Frustrating spins 1/2 on a 9-site fragment of the face-centred cubic lattice

All 9 sites have spin s = 1/2. H = Σ J Sᵢ·Sⱼ over 14 bonds:
J = 1 on 1–3, 2–4, 3–5, 4–5, 5–6, 5–7, 5–8, 5–9
J = x on 1–2, 3–4, 3–7, 4–9, 6–8, 7–9
As x rises from 0, bound the first point x* at which the ground state's total spin changes.

Bounds are rounded outwards (lower ones down, upper ones up), and the intercepts and slopes of the states' lines are rounded up. Percentages come from the printed bounds.

Write H = A + xB. For x ≤ 0, Lieb–Mattis applies to the sublattices {1,2,5} and {3,4,6,7,8,9}, of spins 3×1/2 = 3/2 and 6×1/2 = 3, so S = 3/2. Let E be the lowest energy with S = 3/2, and F that of the other 4 sectors. Certified diagonalization (<0.1 s) gives, at x = 0:
S | multiplets | energy ≥ | slope ⟨B⟩ ≤
1/2 | 42 | −2.705 | −0.365
3/2 | 48 | −3.181 | 0.871
5/2 | 27 | −2.416 | 1.362
7/2 | 8 | −1.534 | 1.499
9/2 | 1 | 1.999 | 1.501

Split B into solvable pieces, with S(…) summing spins:
  S(3,9)·S(4,7) ≥ −1×(1 + 1) = −2
  S₁·S₂ ≥ −(1/2)×(1/2 + 1) = −0.75
  S₆·S₈ ≥ −(1/2)×(1/2 + 1) = −0.75
So B ≥ −2 − 0.75 − 0.75 = −3.5. By Weyl, F ≥ −2.705 − 3.5x while E's state at x = 0 gives E ≤ −3.18 + 0.871x, so x* ≥ 0.475/4.371 ≥ 0.108.

E and F are concave, so they lie above their chords and below their states' lines ⟨A⟩ + x⟨B⟩. The spin holds while one of E's lines is under F's chords, and has changed once one of F's lines is under E's chords. A coarse scan first finds the spin changed at x = 0.5, so start there.
x = 0.5: E ≥ −2.98 with line −2.86 − 0.238x, and F ≥ −3.086 (S = 1/2) with line −2.474 − 1.221x.
  −2.86 − 0.238x minus F's chord is −0.155 at 0 and 0.107 at 0.5, so x* ≥ 0.5×0.155/0.262 ≥ 0.29.
  −2.474 − 1.221x minus E's chord is 0.707 at 0 and −0.1045 at 0.5, so x* ≤ 0.5×0.707/0.8115 ≤ 0.44.
x = 0.4: E ≥ −2.972 with line −2.997 + 0.066x, and F ≥ −2.974 (S = 1/2) with line −2.563 − 1.024x.
  −2.997 + 0.066x minus F's chord is −0.292 at 0 and 0.0034 at 0.4, so x* ≥ 0.4×0.292/0.2954 ≥ 0.3953.
  −2.563 − 1.024x minus E's chord is 0.618 at 0 and −0.0006 at 0.4, so x* ≤ 0.4×0.618/0.6186 ≤ 0.3997.
x = 0.398: E ≥ −2.9715 with line −2.9995 + 0.0709x, and F ≥ −2.9712 (S = 1/2) with line −2.565 − 1.0202x.
  [0, 0.398] is safe: at worst, at 0.398, −2.97128 < −2.97120.
  −2.9995 + 0.0709x minus F's chord is −0.0000818 at 0.398 and 0.00286 at 0.4, so x* ≥ 0.398 + 0.002×0.0000818/0.0029418 ≥ 0.3980.
  −2.565 − 1.0202x minus E's chord is 0.0004604 at 0.398 and −0.00108 at 0.4, so x* ≤ 0.398 + 0.002×0.0004604/0.0015404 ≤ 0.3986.

So 0.3980 ≤ x* ≤ 0.3986. The width is 0.15% of the lower end, and Weyl's bound reached 27% of that end. To first order in x, S = 1/2 would cross at (−2.705 + 3.181)/(0.871 + 0.365) ≈ 0.385. Classical spins start to cant near 0.160. Further diagonalization finds a ground state with S = 1/2 at x = 0.4, 0.5, 1, 1.5, 2, 3, 5 and 10.